Freezing one spin at a time: a lower bound for a hexagonal antiprism in the attractive Hubbard model

The 12 sites have one orbital each, and the 24 bonds are 1–2–…–12, 1–3, 1–11, 1–12, 2–4, 2–12, 3–5, 4–6, 5–7, 6–8, 7–9, 8–10, 9–11 and 10–12. The Hamiltonian is H = −t Σ hᵢⱼ + U Σ nᵢ↑nᵢ↓, where hᵢⱼ = Σσ (c†ᵢσ cⱼσ + h.c.) hops along a bond. Here t = −1 and U = −4, so energies are in units of |t|.

We bound E₀, the lowest energy of this finite lattice model with eight electrons, from below using only 12×12 matrices.

Bounds are rounded outwards (lower ones down, upper ones up), unless marked “about”. Gaps and percentages come from the printed numbers.

The one-electron levels are −2 (four times), −0.732 (twice), 0 (three times), 2.732 (twice) and 4, so eight free electrons close a shell below a gap of 1.268. Minimizing the one-body part and the interaction separately gives about −32.00. From above, the best determinant found gives −22.086 and a Lanczos vector of spin 0 over 245,025 determinants gives E₀ ≤ −24.023, a correlation energy of 1.937.

Every multiplet has a state with four electrons of each spin. Write H = H↑ + H↓, where H↑ has the up spins' one-body terms and half of the interaction. The down electrons don't move in H↑ (a Falicov–Kimball model), so its minimum is found by freezing them on four sites, lowering those by 2, and filling the lowest four levels. H↓ has the same minimum. There are 495 patterns, in 29 symmetry classes, and all were bounded in interval arithmetic in <0.01 s. These are the lowest eight and the highest two. A bond is cut if just one of its ends holds a frozen electron.

frozen on | equivalent patterns | bonds cut | moving electrons there | energy ≥
{1, 2, 6, 7} | 12 | 12 | 2.82 | −12.2790
{1, 2, 7, 8} | 6 | 12 | 2.82 | −12.2784
{1, 2, 6, 9} | 12 | 14 | 2.86 | −12.1681
{1, 2, 5, 6} | 12 | 12 | 2.77 | −12.1538
{1, 2, 5, 9} | 24 | 14 | 2.82 | −12.1530
{1, 2, 3, 7} | 24 | 10 | 2.65 | −12.0722
{1, 2, 6, 8} | 24 | 12 | 2.77 | −12.0287
{1, 2, 5, 8} | 24 | 14 | 2.78 | −12.0228
{1, 3, 7, 9} | 6 | 12 | not unique | −11.6582
{1, 3, 4, 6} | 12 | 10 | not unique | −11.5861

With {1, 2, 6, 7} frozen, the filled levels are −3.469, −3.268, −2.819 and −2.723, and the next is −1.392. Before rounding, the filled levels add up to the table's first energy, so E₀ ≥ 2×(−12.2790) = −24.5580. That closes 93% of the distance from −32.00 to the upper bound and leaves 28% of the correlation energy. A term Σ wᵢ(nᵢ↑ − nᵢ↓) can be moved from one half to the other, but all sites are equivalent and the bound is concave in w, so that gains nothing. For other U and electron numbers N the same steps give:

U | N | a lowest pattern at w = 0 | bonds cut | E₀ ≥ | E₀ ≤ (determinant)
0.5 | 8 | {1, 2, 7, 8} | 12 | −15.382 | −15.333
2 | 8 | {1, 2, 7, 8} | 12 | −14.005 | −13.333
4 | 8 | {1, 2, 3, 4} | 6 | −13.057 | −11.011
8 | 8 | {1, 2, 3, 4} | 6 | −12.390 | −9.702
16 | 8 | {1, 2, 3, 4} | 6 | −12.002 | −9.464
−4 | 2 | {1} | 4 | −6.168 | −5.517
−4 | 4 | {1, 7} | 8 | −12.334 | −11.036
−4 | 6 | {1, 2, 7} | 10 | −18.451 | −16.546
−4 | 10 | {1, 2, 6, 7, 9} | 14 | −29.831 | −27.164
−4 | 12 | {1, 2, 5, 6, 9, 10} | 18 | −34.810 | −32.011
−4 | 14 | {1, 2, 4, 5, 7, 9, 10} | 16 | −39.416 | −36.656